The hyperfine ground state of a quantum dot with 304 nuclei

A spin 1/2, S₁, has H = Σ A S₁·I (model values, MHz) with 6 × ⁷¹Ga (I = 3/2, A = 60), 24 × ¹¹⁵In (I = 9/2, A = 40), 24 × ¹¹⁵In (I = 9/2, A = 24), 50 × ⁷⁵As (I = 3/2, A = 20), 50 × ¹¹⁵In (I = 9/2, A = 10), 50 × ⁷¹Ga (I = 3/2, A = 5), 50 × ¹¹⁵In (I = 9/2, A = 4) and 50 × ¹¹⁵In (I = 9/2, A = 1). Bound the lowest energy E₀.

Bounds are rounded outwards (lower ones down, upper ones up), term by term in the sums for δ and for the coupled state. Errors come from the printed bounds.

E₀ is at least the sum of the minima of H's parts, and for spins a ≤ b a dot product lies between −a(b+1) and ab. Nucleus by nucleus, E₀ ≥ −6×60×(1/2)×(3/2 + 1) − 24×40×(1/2)×(9/2 + 1) − 24×24×(1/2)×(9/2 + 1) − 50×20×(1/2)×(3/2 + 1) − 50×10×(1/2)×(9/2 + 1) − 50×5×(1/2)×(3/2 + 1) − 50×4×(1/2)×(9/2 + 1) − 50×1×(1/2)×(9/2 + 1) = −8299.

Call the groups' total spins S₂ to S₉. A star of bonds has no sign problem, so by Perron–Frobenius the ground state has each at its largest size, K = 6×3/2 = 9 for S₂, 24×9/2 = 108 for S₃, 24×9/2 = 108 for S₄, 50×3/2 = 75 for S₅, 50×9/2 = 225 for S₆, 50×3/2 = 75 for S₇, 50×9/2 = 225 for S₈ and 50×9/2 = 225 for S₉. Lieb–Mattis gives its total spin, S = |9 + 108 + 108 + 75 + 225 + 75 + 225 + 225 − 1/2| = 2099/2. The collinear state gives E₀ ≤ −(1/2)×(60×9 + 40×108 + 24×108 + 20×75 + 10×225 + 5×75 + 4×225 + 1×225) = −6351, and group by group E₀ ≥ −60×(1/2)×(9 + 1) − 40×(1/2)×(108 + 1) − 24×(1/2)×(108 + 1) − 20×(1/2)×(75 + 1) − 10×(1/2)×(225 + 1) − 5×(1/2)×(75 + 1) − 4×(1/2)×(225 + 1) − 1×(1/2)×(225 + 1) = −6433.

Slice the couplings into nested layers, each with one coupling to a sum of spins S(…):
  20 S₁·S₂ ≥ −20×(1/2)×(9 + 1) = −100
  16 S₁·S(2,3) ≥ −16×(1/2)×(117 + 1) = −944
  4 S₁·S(2,3,4) ≥ −4×(1/2)×(225 + 1) = −452
  10 S₁·S(2,3,4,5) ≥ −10×(1/2)×(300 + 1) = −1505
  5 S₁·S(2…6) ≥ −5×(1/2)×(525 + 1) = −1315
  S₁·S(2…7) ≥ −1×(1/2)×(600 + 1) = −300.5
  3 S₁·S(2…8) ≥ −3×(1/2)×(825 + 1) = −1239
  S₁·S(2…9) ≥ −1×(1/2)×(1050 + 1) = −525.5
So E₀ ≥ −6381.

For spin 1/2 and A > 0 the ground state has every group up and the central spin down, mixed with single flip-flops. Its energy is −ΣAK/2 − δ, where the secular equation reads δ = Σ A²K/(2ΣAK + 2δ − A). Here 2ΣAK = 25404 and A²K = 60²×9 = 32400, 40²×108 = 172800, 24²×108 = 62208, 20²×75 = 30000, 10²×225 = 22500, 5²×75 = 1875, 4²×225 = 3600, 1²×225 = 225. The right side falls with δ, so upper and lower bounds alternate, starting from half the largest A:
  δ ≤ 30 gives δ ≥ 32400/25404 + 172800/25424 + 62208/25440 + 30000/25444 + 22500/25454 + 1875/25459 + 3600/25460 + 225/25463 ≥ 1.27 + 6.79 + 2.44 + 1.17 + 0.88 + 0.07 + 0.14 + 0.008 = 12.768
  δ ≥ 12.768 gives δ ≤ 32400/25369.536 + 172800/25389.536 + 62208/25405.536 + 30000/25409.536 + 22500/25419.536 + 1875/25424.536 + 3600/25425.536 + 225/25428.536 ≤ 1.28 + 6.81 + 2.45 + 1.19 + 0.89 + 0.08 + 0.15 + 0.009 = 12.859
So E₀ ≥ −(25404/4 + 12.859) = −6363.859, and E₀ ≤ −6363.768.

From above, couple spins of sizes a and b to c (a ⊗ b → c), step by step. In a coupled state Sᵢ acts as gᵢS(X) (projection theorem), with g = 1 at first. Joining X to Y adds the energy G times the product S(X)·S(Y), where G = Σ A gᵢgⱼ over the bonds between them:
  Align S(2…6) to 525: g = 3/175 for spin 9, 1/7 for spin 75, 36/175 for spin 108 and 3/7 for spin 225.
  Align S(7,8,9) to 525: g = 1/7 for spin 75 and 3/7 for spin 225.
  S₁ with S(2…6), 1/2 ⊗ 525 → 1049/2: product (275624.75 − 0.75 − 276150)/2 = −263, G = 60×(3/175) + 40×(36/175) + 24×(36/175) + 20×(1/7) + 10×(3/7) = 3734/175, energy < −5611.66; g scales by (0.75 − 263)/275624.75 = −1/1051 and 1052/1051.
  S(1…6) with S(7,8,9), 1049/2 ⊗ 525 → 2099/2: product (1102499.75 − 275624.75 − 276150)/2 = 275362.5, G = 5×(−1/1051)×(1/7) + 4×(−1/1051)×(3/7) + 1×(−1/1051)×(3/7) = −20/7357, energy < −748.57.
So E₀ ≤ −5611.66 − 748.57 < −6360.2, with S = 2099/2.

Diagonalizing 9 states certifies −6363.822 ≤ E₀ ≤ −6363.821 MHz. Measured from the upper end, and relative to the 12.821 that it gains below the collinear state, the errors are 15094% for nuclei, 540% for groups, 134% for layers, 0.30% for δ's lower bound on E₀ and 28% for the coupled state. At total Sᶻ = 2099/2, ⟨Sᶻ⟩ ≈ −0.499 for S₁, 9.000 for S₂, 107.999 for S₃, 108.000 for S₄, 75.000 for S₅, 225.000 for S₆, 75.000 for S₇, 225.000 for S₈ and 225.000 for S₉.